Relaxation rate of a facilitated spin chain

In equilibrium the sites of an infinite chain independently hold 0 or 1, with probabilities 1/3 and 2/3. Site i is redrawn at rate 1 if at least one of the sets {i − 1, i + 1} and {i + 1, i + 2, i + 3} holds only 1's, and is frozen otherwise. Bound the generator's gap Δ.

All bounds are rounded outwards (lower ones down, upper ones up). The percentage width comes from the printed bounds, as does the percentage after “at least”, which is rounded down.

Minus the generator is H = Σhᵢ, where hᵢ = g(1 − average over site i), and the rate g depends on the context, which is written with a dot for that site. A site with 111 on its right is always mobile, so that string can spread to free any site, and only constants are invariant.

On 2 free sites (in parentheses) between fixed ones, the nonzero blocks of H are
0(00,01,10,11)111 (and 1 more with this spectrum): [[2,−2,0,0], [−1,3,0,−2], [0,0,2,−2], [0,−1,−1,2]]/3, characteristic polynomial x(x − 1)(3x² − 6x + 2), eigenvalues 0, (3 − √3)/3, 1, (3 + √3)/3
0(01,10,11)110 (and 3 more with this spectrum): [[2,0,−2], [0,2,−2], [−1,−1,2]]/3, eigenvalues 0, 2/3, 4/3
0(10,11)100 (and 5 more with this spectrum): [[2,−2], [−1,1]]/3, eigenvalues 0, 1

On 3 free sites, the slowest blocks of H are
0(000,001,010,011,100,101,110,111)111: [[2,−2,0,0,0,0,0,0], [−1,3,0,−2,0,0,0,0], [0,0,2,−2,0,0,0,0], [0,−1,−1,4,0,0,0,−2], [0,0,0,0,2,−2,0,0], [0,0,0,0,−1,3,0,−2], [0,0,0,0,0,0,2,−2], [0,0,0,−1,0,−1,−1,3]]/3, characteristic polynomial x(x − 1)(3x² − 6x + 2)(27x⁴ − 108x³ + 135x² − 60x + 8), eigenvalues 0, 0.238, (3 − √3)/3, 0.508, 1, …
0(001,010,011,101,110,111)110: [[2,0,−2,0,0,0], [0,2,−2,0,0,0], [−1,−1,4,0,0,−2], [0,0,0,2,0,−2], [0,0,0,0,2,−2], [0,0,−1,−1,−1,3]]/3, eigenvalues 0, 1/3, 2/3 (×2), 4/3, 2
1(000,001,010,011,100,101,110,111)111: [[2,−2,0,0,0,0,0,0], [−1,3,0,−2,0,0,0,0], [0,0,4,−2,0,0,−2,0], [0,−1,−1,4,0,0,0,−2], [0,0,0,0,2,−2,0,0], [0,0,0,0,−1,3,0,−2], [0,0,−1,0,0,0,3,−2], [0,0,0,−1,0,−1,−1,3]]/3, characteristic polynomial x(x − 1)²(3x² − 6x + 2)(9x³ − 36x² + 39x − 8), eigenvalues 0, 0.266, (3 − √3)/3, 1 (×2), 1.48, …

Upper bounds. A test function Σₓe^(ikx)uₓ gives Δ ≤ f/S, its Dirichlet form over its variance, per site. Below, [w] is 1 where the string w occurs and 0 elsewhere. For u = [000000] at k = 0, f sums probability × rate × |change|² over one direction of each move that contributes: 00000(1→0)111 16/19683 × 1/3 × 1. S is the Fourier sum of the covariances at all distances, and both come from unrounded values. The best few distinct bounds from each length of string, with k the best multiple of π/2 or π/3 for each u:
u | mean | covariance at distance 0, 1, … | k | S | f | Δ ≤
[0] | 1/3 | 2/9 | 0 | 2/9 | 88/729 | 44/81
[00] | 1/9 | 8/81, 2/81 | 0 | 4/27 | 16/729 | 4/27
[10] | 2/9 | 14/81, −4/81 | π | 22/81 | 8/81 | 4/11
[000] | 1/27 | 26/729, 8/729, 2/729 | 0 | 46/729 | 16/2187 | 8/69
[100] | 2/27 | 50/729, −4/729, −4/729 | π/2 | 58/729 | 32/2187 | 16/87
[0000] | 1/81 | 80/6561, 26/6561, 8/6561, 2/6561 | 0 | 152/6561 | 16/6561 | 2/19
[00000] | 1/243 | 242/59049, 80/59049, 26/59049, 8/59049, … | 0 | 158/19683 | 16/19683 | 8/79
[000000] | 1/729 | 0.00137, 0.000455, 80/531441, 26/531441, … | 0 | 1444/531441 | 16/59049 | 36/361
Optimizing u on 2, 3, 7, 9 sites (2, 4, 64, 256 parameters, 0.3 s) gives Δ ≤ 4/27, 0.109, 0.0592, 0.0505 at k = 0.

Lower bounds. Let εₘ be the least nonzero level of m consecutive terms with the worst fixed boundary. Terms more than 3 apart commute, so their products are ≥ 0, and ‖h‖ ≤ 1. Squaring the block and adding its translates, as Knabe did, then gives Δ ≥ (mεₘ − 3²)/(m − 3), which no length below makes positive. More flexibly, a semidefinite program makes Σᵢⱼhᵢhⱼ/(m − |i − j|) − γΣhᵢ/m + Y⊗1 − 1⊗Y ≥ 0 on the block, where Y acts on the excited states of m − 1 terms, within each class of strings that they connect. Over all translates Y cancels and only distant products are missing, so H² ≥ γH and Δ ≥ γ.
m | largest matrix | εₘ ≥ | that boundary | unknowns in Y | γ | seconds
4 | 16 | 0.1485 | 0…111 | 146 | fails (≈ −0.15) | 0.08
5 | 32 | 0.1056 | 0…111 | 655 | fails (≈ −0.0092) | 0.2
6 | 64 | 0.0829 | 0…111 | 2785 | 0.00751 | 6
7 | 128 | 0.0703 | 0…111 | – | not run | 0.05
8 | 256 | 0.0622 | 0…111 | – | not run | 0.2

What mattered at m = 6. Each version of that inequality is limited by a worst block state (uncertified), whose products at distance 0, 1, … add up to about the best γ, in units of its energy. With Y = 0 it has 40, 12, 19, 18, 6, 5% of its energy on successive terms, whereas Y forces equal shares.
version | % of its energy in the leading contexts | products by distance | γ
Y = 0 | 0·111: 65, 1·111: 21, 1·110: 7, 1·101: 7, the rest: <1 | 1.000, −0.370, −0.273, −0.716, 0.041, 0.001 | none
no products beyond distance 3 | 0·111: 71, 1·111: 18, 1·101: 6, 1·110: 5, the rest: <1 | 1.000, −0.673, −0.038, −0.379 | none
full | 0·111: 77, 1·111: 15, 1·101: 4, 1·110: 3, the rest: 1 | 1.0000, −0.5951, −0.1517, −0.2926, 0.0427, 0.0042 | 0.00751

So 0.00751 ≤ Δ ≤ 0.0505, a width of 85% of the upper bound. The level ε₈ exceeds Δ by at least 23%.